One electron on the bare nuclei of C₃H₃F (SMILES C#CCF)

The 7 nuclei of C₃H₃F are fixed by this idealized Z-matrix, in bohr and degrees:
C1
C2 C1 2.25
C3 C2 2.75 C1 180
F4 C3 2.55 C2 108
H5 C1 2 C2 180
H6 C3 2.05 C2 112 F4 −120
H7 C3 2.05 C2 112 F4 120
One nonrelativistic electron in ℝ³ has H = −½Δ − Σ Zᵢ/rᵢ in atomic units. We enclose the deepest levels of this ion, C₃H₃F²⁹⁺.

Bounds are rounded outwards (lower ones down, upper ones up). Percentages come from the printed numbers.

Near a nucleus Z, the other 6 attract by Φ + U₁ + U₂ + …, where the multipole Uₗ has the angular mean square (Mₗrˡ)²/(2l+1), so M₁ is the field. Its 1s level should be near e = −Z²/2 − Φ. Distances are shown rounded, but all sums use them unrounded.
C1: Φ = 6/2.25 + 6/5 + 9/6.28 + 1/2 + 2×1/6.07 ≈ 6.130, so e ≈ −24.130. The fields, 1.2 from C2, 0.25 from H5, 0.24 from C3, 0.23 from F4 and 2 more, combine to M₁ = 1.44; M₂ = 0.736 and M₃ = 0.186.
C2: Φ = 6/2.25 + 6/2.75 + 9/4.29 + 1/4.25 + 2×1/3.999 ≈ 7.682, so e ≈ −25.682. The fields, 1.2 from C1, 0.79 from C3, 0.49 from F4, 0.063 from H6 and 2 more, combine to M₁ = 0.256; M₂ = 0.912 and M₃ = 0.127.
C3: Φ = 6/5 + 6/2.75 + 9/2.55 + 1/7 + 2×1/2.05 ≈ 8.030, so e ≈ −26.030. The fields, 1.4 from F4, 0.79 from C2, 0.24 from C1, 0.24 from H6 and 2 more, combine to M₁ = 1.18; M₂ = 0.404 and M₃ = 0.342.
F4: Φ = 6/6.28 + 6/4.29 + 6/2.55 + 1/8.16 + 2×1/3.76 ≈ 5.363, so e ≈ −45.863. The fields, 0.92 from C3, 0.33 from C2, 0.15 from C1, 0.071 from H6 and 2 more, combine to M₁ = 1.44; M₂ = 0.429 and M₃ = 0.146.

Cutting space into disjoint balls and their exterior, with Neumann conditions, lowers every level. For a nucleus alone in a ball of radius d, the slopes of hydrogen's regular s and p solutions at Zd give floors, in units of Z²: F (d = 1.2) has its first two levels above −0.501×81 and −0.136×81; C (d = 0.9) has its first two levels above −0.504×36 and −0.183×36; H (d = 0.6) has no level under −2.557. In F4's ball the others attract by at most Σ Z/(distance − 1.2) ≈ 6/5.08 + 6/3.09 + 6/1.35 + 1/6.96 + 2×1/2.56, which rounds up to 8.5. The exterior's potential is harmonic, so it is lowest on some ball's surface. For each ball, here are that attraction, the floors under its first two levels, and the floor under the potential on its surface.
ball | others | first | second | surface
C1 | 8.9 | −27.1 | −15.5 | −15.6
C2 | 11.3 | −29.5 | −17.9 | −18.0
C3 | 12.1 | −30.3 | −18.7 | −18.8
F4 | 8.5 | −49.1 | −19.6 | −16.0
H6 (the worst H) | 10.4 | −13.0 | – | −12.1
So at most 4 levels lie under ρ = −19.6, set by F4's second level, and the ground energy is at least −49.1, against −450 for the united atom.

With that count, Temple's lower bound lies about σ²/(−19.6 − e) under the energy of a trial function with variance σ². A plain 1s has σ² ≈ M₁²/Z² + 9M₂²/2Z⁴ + 45M₃²/Z⁶. The factor 1 + Σ Uₗ(1/(lZ²) + r/((l+1)Z)), over l ≤ L, cancels those multipoles and gains about 9M₁²/4Z⁴ + 15M₂²/2Z⁶ + 525M₃²/8Z⁸.
C1: σ² ≈ 1.44²/36 + 0.736²/288 + 0.186²/1037 ≈ 0.060, and with every remainder bounded it is at most 0.061, costing 0.061/4.53 = 0.013. Polarizing gains 0.0036 + 8.7×10⁻⁵ + 1.4×10⁻⁶, and leaves σ² ≤ 0.0028, 0.00027, 0.00020 for L = 1, 2, 3.
C2: σ² ≈ 0.256²/36 + 0.912²/288 + 0.127²/1037 ≈ 0.0047, and with every remainder bounded it is at most 0.0049, costing 0.0049/6.08 = 0.00081. Polarizing gains 0.00011 + 0.00013 + 6.3×10⁻⁷, and leaves σ² ≤ 0.0031, 4.6×10⁻⁵, 2.8×10⁻⁵ for L = 1, 2, 3.
C3: σ² ≈ 1.18²/36 + 0.404²/288 + 0.342²/1037 ≈ 0.039, and with every remainder bounded it is at most 0.041, costing 0.041/6.43 = 0.0064. Polarizing gains 0.0024 + 2.6×10⁻⁵ + 4.6×10⁻⁶, and leaves σ² ≤ 0.00089, 0.00024, 8.1×10⁻⁵ for L = 1, 2, 3.
F4: σ² ≈ 1.44²/81 + 0.429²/1458 + 0.146²/11810 ≈ 0.026, and with every remainder bounded it is at most 0.026, costing 0.026/26.3 = 0.00099. Polarizing gains 0.00071 + 2.6×10⁻⁶ + 3.2×10⁻⁸, and leaves σ² ≤ 0.00016, 6.4×10⁻⁶, 4.0×10⁻⁶ for L = 1, 2, 3.

Lehmann's method treats the 4 functions together: if (H−λ)(H−ρ) is negative on the span of m of them, m levels lie between λ and ρ. Terms between sites are bounded by Cauchy–Schwarz. This and Ritz's upper bounds take 0.4 s of interval arithmetic. The table has each level's enclosure without polarization, its widths before rounding as L grows, and the best enclosure.
level | near | L=0 | widths at L=1, 2, 3 | best | width/Φ
1 | F4 | [−45.86396, −45.86296] | 6×10⁻⁶, 2×10⁻⁷, 1×10⁻⁷ | [−45.8636827, −45.8636824] | 6×10⁻⁶%
2 | C3 | [−26.0360, −26.0296] | 0.0001, 4×10⁻⁵, 1×10⁻⁵ | [−26.03219, −26.03216] | 0.0004%
3 | C2 | [−25.68296, −25.68214] | 0.0005, 1×10⁻⁵, 9×10⁻⁶ | [−25.682406, −25.682397] | 0.0001%
4 | C1 | [−24.144, −24.130] | 0.0006, 6×10⁻⁵, 5×10⁻⁵ | [−24.13391, −24.13385] | 0.001%

The C levels spread over at least 1.89, from C3 up to C1. To more digits C1's e is in [−24.1301295, −24.1301294], so level 4 lies between 0.00372 and 0.00379 below it. The balls' −49.1 was 7.1% too low.